Blume–Emery–Griffiths model on the body-centred tetragonal lattice, with J₁, J₂, J₃, K₁ and D

The infinite body-centred tetragonal lattice consists of the integer points (x, y, z) with all three coordinates even or all odd, with metric R² = x² + y² + 3z². Each site has a spin S = 0 or ±1, and H = Σ J SᵢSⱼ + Σ K Sᵢ²Sⱼ² + Σ D Sᵢ², counting each pair once, with couplings labelled by symmetry class.

class | R² | example | pairs per site
1 | 4 | (0,0,0) to (2,0,0) | 2
2 | 5 | (0,0,0) to (1,1,1) | 4
3 | 8 | (0,0,0) to (2,2,0) | 2

Bound the ground-state energy per site, E₀, for (J₁, J₂, J₃, K₁, D) = (4, 2, 4, 3, 4), (4, −3, 1, 3, −1), (5, 2, 2, 3, −1) and (12, −11, 8, 5, 1).

With spatial averages Q = ⟨S²⟩, C = ⟨SᵢSⱼ⟩ and X = ⟨Sᵢ²Sⱼ²⟩, the energy per site is E = 2J₁C₁ + 4J₂C₂ + 2J₃C₃ + 2K₁X₁ + DQ. An inequality that holds in every state of a small cluster can be averaged over all the cluster's symmetry images. That makes it a linear constraint on these moments in any configuration, periodic or not. Below, a, b, c, … are the values on a cluster's sites, in order, and brackets give the classes of their pairs. Each step adds a constraint that the last optimum violates, and minimizes E again. The steps were picked from a wider search, with the final certificate known.

For (4, 2, 4, 3, 4), E = 4Q + 8C₁ + 8C₂ + 8C₃ + 6X₁. Term by term, E ≥ −24 at the moments (Q, C₁, C₂, C₃, X₁) = (0, −1, −1, −1, 0).
On the pair a (0,0,0), b (2,0,0) [in class 1], ab + a²b² ≥ 0 in all 3² states, so L₁ = C₁ + X₁ ≥ 0. It was −1 at the last optimum; now linear programming gives E ≥ −18 at (0, −1, −1, −1, 1).
On (0,0,0), (1,1,1) [in class 2], a² + b² + 2ab ≥ 0 in all 3² states, so L₂ = Q + C₂ ≥ 0. It was −1; now E ≥ −14 at (1, −1, −1, −1, 1).
On the triangle a (0,0,0), b (2,2,0), c (1,1,1) [ac, bc in class 2; ab in 3], a² + b² + 2ab + ac + bc ≥ 0 in all 3³ states, so L₃ = Q + C₂ + C₃ ≥ 0. It was −1; now E ≥ −6 at (1, −1, −1, 0, 1).
On (0,0,0), (2,0,0), (1,1,1) [ab in 1; ac, bc in 2], 2c² + ab + 2ac + 2bc + a²b² ≥ 0 in all 3³ states, so L₄ = 2Q + C₁ + 4C₂ + X₁ ≥ 0. It was −2, but (1, −1, −1/2, −1/2, 1) still reaches −6.
On (0,0,0), (2,0,0), (0,2,0) [ab, ac in 1; bc in 3], b² + c² + ab + ac + 2bc ≥ 0 in all 3³ states, so L₅ = Q + C₁ + C₃ ≥ 0. It was −1/2; now E ≥ −5 at (1, −1/2, −1/2, −1/2, 1/2).
On the sites of L₁, −a² − b² + a²b² ≥ −1 in all 3² states, so L₆ = 1 − 2Q + X₁ ≥ 0. It was −1/2; now E ≥ −10/3 at (2/3, −1/3, −1/3, −1/3, 1/3).
On a (0,0,0), b (2,0,0), c (0,2,0), d (2,2,0), e (1,1,1), add these lines, whose means follow the arrows:
  a² + b² + c² + d² → 4Q
  2(ab + ac + bd + cd) → 8C₁
  ae + be + ce + de → 4C₂
  2(ad + bc) → 4C₃
Over 3⁵ states the least sum is 0, so L₇ = Q + 2C₁ + C₂ + C₃ ≥ 0. It was −2/3; now E ≥ −2 at (1/2, 0, −1/4, −1/4, 0).
The certificate is E + 2 = 4L₃ + 2L₆ + 4L₇ + 4X₁, in which no term is negative. From above, a search of periodic cells suggests S = −1 at (0,0,0); S = +1 at (0,0,2); otherwise S = 0, with periods (1,1,1), (3,−1,−1), (−1,3,−1) (4-site cell). Per cell SᵢSⱼ sums to 0 over 8, 0 over 16 and −4 over 8 pairs, and the moments are (1/2, 0, 0, −1/2, 0), so E₀ = −2.
Relative to the ordering energy (a uniformly random configuration’s energy minus this one’s), 16/3 + 2 = 22/3, the gap went 300%, 218%, 164%, 55%, 55%, 41%, 18%, 0, and dropping one constraint reopens it to 41% (L₃), 27% (L₆) or 18% (L₇). The simpler choice of S = 0 everywhere has moments (0, 0, 0, 0, 0), so the certificate's nonzero term is L₆ = 1, and it lies 2·1 = 2 above the lower bound.

For (4, −3, 1, 3, −1), E = −Q + 8C₁ − 12C₂ + 2C₃ + 6X₁. With L₁ to L₇, E ≥ −15 at (1, −1, 1, 0, 1).
On the sites of L₄, the integer N = a+b−2c has ⟨N⟩ = 0 and ⟨N²⟩ = 6Q + 2C₁ − 8C₂, so N(N−1) ≥ 0 gives L₈ = 3Q + C₁ − 4C₂ ≥ 0. It was −2; now E ≥ −8 at (1, −1, 1/2, 1/2, 1).
On the sites of L₄, a² + b² + ab − ac − bc − a²b² ≥ 0 in all 3³ states, so L₉ = 2Q + C₁ − 2C₂ − X₁ ≥ 0. It was −1; now E ≥ −33/5 at (3/5, −1/5, 2/5, −2/5, 1/5).
On the sites of L₃, ab − ac − bc ≥ −1 in all 3³ states, so L₁₀ = 1 − 2C₂ + C₃ ≥ 0. It was −1/5; now E ≥ −31/5 at (3/5, −1/5, 2/5, −1/5, 1/5).
On the sites of L₄, 2c² + ab − 2ac − 2bc + a²b² ≥ 0 in all 3³ states, so L₁₁ = 2Q + C₁ − 4C₂ + X₁ ≥ 0. It was −2/5; now E ≥ −6 at (2/3, −1/3, 1/3, −1/3, 1/3).
On the tetrahedron a (0,0,0), b (2,0,0), c (1,−1,1), d (1,1,1) [ab, cd in 1; ac, ad, bc, bd in 2], N = a+b−c−d has ⟨N⟩ = 0 and ⟨N²⟩ = 4Q + 4C₁ − 8C₂, so N(N−1) ≥ 0 gives L₁₂ = Q + C₁ − 2C₂ ≥ 0. It was −1/3; now E ≥ −9/2 at (1/2, 0, 1/4, −1/2, 0).
On the sites of L₇, add:
  2(ab + ac + bd + cd) → 8C₁
  −2(ae + be + ce + de) → −8C₂
  2(ad + bc) → 4C₃
  a²b² + a²c² + b²d² + c²d² → 4X₁
Over 3⁵ states the least sum is −2, so L₁₃ = 1 + 4C₁ − 4C₂ + 2C₃ + 2X₁ ≥ 0. It was −1; now E ≥ −7/2 at (1/2, 0, 1/4, 0, 0).
The certificate is E + 7/2 = (3/4)L₁ + (5/2)L₆ + (3/4)L₁₁ + (5/2)L₁₂ + L₁₃. Take S = −1 where x − y ≡ 0 mod 8; S = +1 for 4; otherwise S = 0 (4-site cell). Per cell SᵢSⱼ sums to 0 over 8, 4 over 16 and 0 over 8 pairs, which matches the optimum, so E₀ = −7/2.
Relative to the ordering energy, 2 + 7/2 = 11/2, the gap went 209%, 82%, 56%, 49%, 45%, 18%, 0, and dropping one constraint reopens it to 45% (L₆), 15% (L₁₂) or 18% (L₁₃). Dropping just L₁ or L₁₁ costs nothing. For general couplings the multipliers are (4J₁ + 6J₂ − 6J₃ + 4K₁ + D)/4 on L₁, (−2J₂ − 2J₃ − D)/2 on L₆, (2J₃ + 4K₁ + D − 4J₁ − 2J₂)/4 on L₁₁, (4J₁ − 2J₂ − 6J₃ − 4K₁ − D)/2 on L₁₂ and J₃ on L₁₃. Varying D alone, the proof holds for −4 ≤ D ≤ 4.

For (5, 2, 2, 3, −1), E = −Q + 10C₁ + 8C₂ + 4C₃ + 6X₁. With L₁ to L₁₃, E ≥ −7/2 at (1/2, 0, −1/4, −1/4, 0).
On the sites of L₇, add:
  2(ab + ac + bd + cd) → 8C₁
  2(ae + be + ce + de) → 8C₂
  2(ad + bc) → 4C₃
  a²b² + a²c² + b²d² + c²d² → 4X₁
Over 3⁵ states the least sum is −2, so L₁₄ = 1 + 4C₁ + 4C₂ + 2C₃ + 2X₁ ≥ 0. It was −1/2; now E ≥ −23/8 at (7/8, −3/4, −3/8, 1, 3/4).
On the sites of L₄, a² + b² + ab + ac + bc − a²b² ≥ 0 in all 3³ states, so L₁₅ = 2Q + C₁ + 2C₂ − X₁ ≥ 0. It was −1/2; now E ≥ −11/4 at (3/4, −1/2, −1/4, 1/2, 1/2).
On the tetrahedron a (0,0,0), b (2,0,0), c (1,−1,1), d (1,1,1), add:
  a² + b² + c² + d² → 4Q
  2(ab + cd) → 4C₁
  2(ac + ad + bc + bd) → 8C₂
Over 3⁴ states the least sum is 0, so L₁₆ = Q + C₁ + 2C₂ ≥ 0. It was −1/4; now E ≥ −8/3 at (2/3, −1/3, −1/6, 1/6, 1/3).
The certificate is E + 8/3 = (5/3)L₁ + L₆ + (2/3)L₇ + (5/3)L₁₄ + (1/3)L₁₆. Take S = −1 where 2x + y ≡ 0, 1 mod 6; S = +1 for 3, 4; otherwise S = 0 (6-site cell). Per cell SᵢSⱼ sums to −4 over 12, −4 over 24 and 2 over 12 pairs, which matches the optimum, so E₀ = −8/3.
Relative to the ordering energy, 2 + 8/3 = 14/3, the gap went 18%, 4.5%, 1.8%, 0, and dropping one constraint reopens it to 18% (L₁), 7.1% (L₆), 7.1% (L₇), 18% (L₁₄) or 1.8% (L₁₆). For general couplings the multipliers are (2J₁ − 4J₂ − 4J₃ + 4K₁ + D)/3 on L₁, 2J₁ − 2J₃ − 2K₁ − D on L₆, (8J₁ − 4J₂ − 4J₃ − 8K₁ − 2D)/3 on L₇, (2J₂ + 5J₃ + 4K₁ + D − 4J₁)/3 on L₁₄ and (4J₁ + 4J₂ − 8J₃ − 4K₁ − D)/3 on L₁₆. Varying J₃ alone, the proof holds for 1 ≤ J₃ ≤ 17/8. Below 1 the structure is beaten by S = −1 where x − y ≡ 0 mod 4; otherwise S = +1 (2-site cell), with moments (1, −1, 0, 1, 1). Above 17/8 it is beaten by S = −1 at (0,0,0); S = +1 at (0,0,2); otherwise S = 0, with periods (1,1,1), (3,−1,−1), (−1,3,−1) (4-site cell), with moments (1/2, 0, 0, −1/2, 0).

For (12, −11, 8, 5, 1), E = Q + 24C₁ − 44C₂ + 16C₃ + 10X₁. With L₁ to L₁₆, E ≥ −31/2 at (1, −1/4, 3/8, −1/4, 1).
On the sites of L₇, add:
  2e² + a² + b² + c² + d² → 6Q
  2(ab + ac + bd + cd) → 8C₁
  −3(ae + be + ce + de) → −12C₂
  2(ad + bc) → 4C₃
Over 3⁵ states the least sum is 0, so L₁₇ = 3Q + 4C₁ − 6C₂ + 2C₃ ≥ 0. It was −3/4; now E ≥ −25/2 at (1/2, 1/4, 1/4, −1/2, 0).
On the sites of L₃, a² + b² + 2ab − ac − bc ≥ 0 in all 3³ states, so L₁₈ = Q − C₂ + C₃ ≥ 0. It was −1/4; now E ≥ −110/9 at (16/27, 7/27, 11/27, −5/27, 5/27).
On the sites of L₇, add:
  2e² − (a² + b² + c² + d²) → −2Q
  ab + ac + bd + cd → 4C₁
  −3(ae + be + ce + de) → −12C₂
  2(ad + bc) → 4C₃
  a²b² + a²c² + b²d² + c²d² → 4X₁
Over 3⁵ states the least sum is −4, so L₁₉ = 2 − Q + 2C₁ − 6C₂ + 2C₃ + 2X₁ ≥ 0. It was −14/27; now E ≥ −58/5 at (4/5, 0, 1/5, −3/5, 3/5).
On a (0,−2,0), b (−2,0,0), c (0,0,0), d (2,0,0), e (0,2,0), f (−1,−1,1), g (1,−1,1), k (−1,1,1), l (1,1,1), add:
  f² + g² + k² + l² − 2c² → 2Q
  2(fg + fk + gl + kl) + ac + bc + cd + ce → 12C₁
  −2(af + ag + bf + bk + dg + dl + ek + el) − 3(cf + cg + ck + cl) → −28C₂
  2(ab + ad + be + de + fl + gk) → 12C₃
  a²c² + b²c² + c²d² + c²e² → 4X₁
Over 3⁹ states the least sum is −8, so L₂₀ = 4 + Q + 6C₁ − 14C₂ + 6C₃ + 2X₁ ≥ 0. It was −2/5; now E ≥ −34/3 at (2/3, 0, 1/6, −1/2, 1/3).
The certificate is E + 34/3 = 6L₆ + (13/3)L₁₇ + (2/3)L₁₈ + (4/3)L₁₉ + (2/3)L₂₀. Take S = −1 where 5x − y ≡ 0, 2, 6, 20 mod 24; S = +1 for 8, 12, 14, 18; otherwise S = 0 (12-site cell). Per cell SᵢSⱼ sums to 0 over 24, 8 over 48 and −12 over 24 pairs, which matches the optimum, so E₀ = −34/3.
Relative to the ordering energy, 46/9 + 34/3 = 148/9, the gap went 25%, 7.1%, 5.4%, 1.6%, 0, and dropping one constraint reopens it to 7.1% (L₆), 10% (L₁₇), 3.2% (L₁₉) or 1.6% (L₂₀). Dropping just L₁₈ costs nothing. As C₁ = L₆ + (1/2)L₁₇ − (1/2)L₁₉, any configuration within ε of E₀ has −(3/8)ε ≤ C₁ ≤ (1/6)ε.

The searches whose results were kept took 0.7 s.